Intermediate Hamiltonians for a sum of two powers

In the continuum in three dimensions, H = −∇² + V(r) (ħ = 1, mass ½), with V(r) = r² + 4√r. Bound the lowest level E with ℓ = 0 and with ℓ = 1, by splitting off a solvable harmonic Hamiltonian H₀ and projecting the rest on N functions. Errors, in brackets, are relative to the kinetic energy.

Bounds are rounded outwards (lower ones down, upper ones up). Errors come from the printed numbers.

Write H = H₀ + W with W > 0. By Cauchy–Schwarz, W ≥ Σ|i⟩(B⁻¹)ᵢⱼ⟨j| for any N functions, where Bᵢⱼ = ⟨i|1/W|j⟩. Bazley takes H₀'s lowest eigenstates, so the levels are bounded below by those of an N×N matrix, but capped at the first level of H₀ that is left out. Ritz's upper bound uses ⟨i|W|j⟩ in place of B⁻¹. Integrals and eigenvalues are enclosed in interval arithmetic, and errors are measured from the middle of a validated node count's interval. The tables give that matrix's lowest eigenvalue, the cap, and the resulting bounds.

For ℓ = 0, 6.975301 < E < 6.975302, with a kinetic energy near 2.06, and the next level is between 11.91338 and 11.91339, with a kinetic energy near 4.15. The base potential r² leaves W = 4√r. H₀'s levels begin 3, 7 and 11, and its first two reduced radial functions are r e^(−r²/2) and (1 − 2r²/3)r e^(−r²/2). In the first, ⟨1/W⟩ ≈ 0.2556914, whose inverse 3.91096 replaces ⟨W⟩ ≈ 4.14820. For N = 2, with normalized functions, B ≈ [[0.2556914, 0.05219279], [0.05219279, 0.2237300]] and B⁻¹ ≈ [[4.10651, −0.957987], [−0.957987, 4.69316]].
N | matrix's lowest | cap | lower | Ritz | lower, next level
1 | 6.91096 | 7 | 6.910 (3.2%) | 7.15 (8.5%) | 7.00 (118%)
2 | 6.9145 | 11 | 6.914 (3.0%) | 7.006 (1.5%) | 11.00 (22%)
3 | 6.9421 | 15 | 6.942 (1.6%) | 6.9835 (0.40%) | 11.842 (1.7%)
4 | 6.9557 | 19 | 6.955 (0.99%) | 6.9784 (0.15%) | 11.872 (1.0%)
6 | 6.96634 | 27 | 6.9663 (0.44%) | 6.97607 (0.037%) | 11.897 (0.39%)

Lowering the base to r² − 6 makes W more nearly constant, but lowers the caps. In its lowest state, ⟨1/W⟩ ≈ 0.0993788, whose inverse 10.0625 replaces ⟨W⟩ ≈ 10.1482. For N = 2, with normalized functions, B ≈ [[0.0993787816, 0.00808316364], [0.00808316364, 0.0924712161]] and B⁻¹ ≈ [[10.134566, −0.88589030], [−0.88589030, 10.891614]].
N | matrix's lowest | cap | lower | Ritz | lower, next level
1 | 7.0625 | 1 | 1.00 (290%) | 7.15 (8.5%) | 1.0 (263%)
2 | 6.974945 | 5 | 5.00 (96%) | 7.006 (1.5%) | 5.00 (167%)
3 | 6.97047 | 9 | 6.9704 (0.24%) | 6.9835 (0.40%) | 9.00 (70%)
4 | 6.97157 | 13 | 6.9715 (0.18%) | 6.9784 (0.15%) | 11.9079 (0.13%)
6 | 6.97336 | 21 | 6.9733 (0.097%) | 6.97607 (0.037%) | 11.9100 (0.082%)
The cap sets the lower bound on E at N = 1 and 2.
The lowered base gives the better lower bound on E at N = 3, 4 and 6.

For ℓ = 1, 9.696560 < E < 9.696561, with a kinetic energy near 3.14, and the next level is between 14.34599 and 14.34600, with a kinetic energy near 5.20. With the base r², H₀'s levels begin 5, 9 and 13, and its first two reduced radial functions are r²e^(−r²/2) and (1 − 2r²/5)r²e^(−r²/2). In the first, ⟨1/W⟩ ≈ 0.213076, whose inverse 4.69316 replaces ⟨W⟩ ≈ 4.83957. For N = 2, with normalized functions, B ≈ [[0.2130762, 0.03369030], [0.03369030, 0.1970955]] and B⁻¹ ≈ [[4.82352, −0.824503], [−0.824503, 5.21462]].
N | matrix's lowest | cap | lower | Ritz | lower, next level
1 | 9.69316 | 9 | 9.00 (22%) | 9.84 (4.6%) | 9.00 (103%)
2 | 9.6738 | 13 | 9.673 (0.75%) | 9.716 (0.62%) | 13.00 (26%)
3 | 9.6863 | 17 | 9.686 (0.34%) | 9.7007 (0.13%) | 14.310 (0.69%)
4 | 9.69163 | 21 | 9.6916 (0.16%) | 9.6978 (0.039%) | 14.327 (0.37%)
6 | 9.69498 | 29 | 9.6949 (0.053%) | 9.69678 (0.0070%) | 14.3409 (0.098%)
The cap sets the lower bound on E at N = 1.

Lowering the base to r² − 6 makes W more nearly constant, but lowers the caps. In its lowest state, ⟨1/W⟩ ≈ 0.0927789, whose inverse 10.7783 replaces ⟨W⟩ ≈ 10.8396. For N = 2, with normalized functions, B ≈ [[0.09277891, 0.006455792], [0.006455792, 0.08858229]] and B⁻¹ ≈ [[10.83325, −0.7895167], [−0.7895167, 11.34648]].
N | matrix's lowest | cap | lower | Ritz | lower, next level
1 | 9.7783 | 3 | 3.00 (213%) | 9.84 (4.6%) | 3.0 (218%)
2 | 9.69912 | 7 | 7.00 (86%) | 9.716 (0.62%) | 7.00 (141%)
3 | 9.69514 | 11 | 9.6951 (0.047%) | 9.7007 (0.13%) | 11.00 (64%)
4 | 9.69551 | 15 | 9.6955 (0.034%) | 9.6978 (0.039%) | 14.3437 (0.044%)
6 | 9.696145 | 23 | 9.69614 (0.013%) | 9.69678 (0.0070%) | 14.3447 (0.025%)
The cap sets the lower bound on E at N = 1 and 2.
The lowered base gives the better lower bound on E at N = 3, 4 and 6.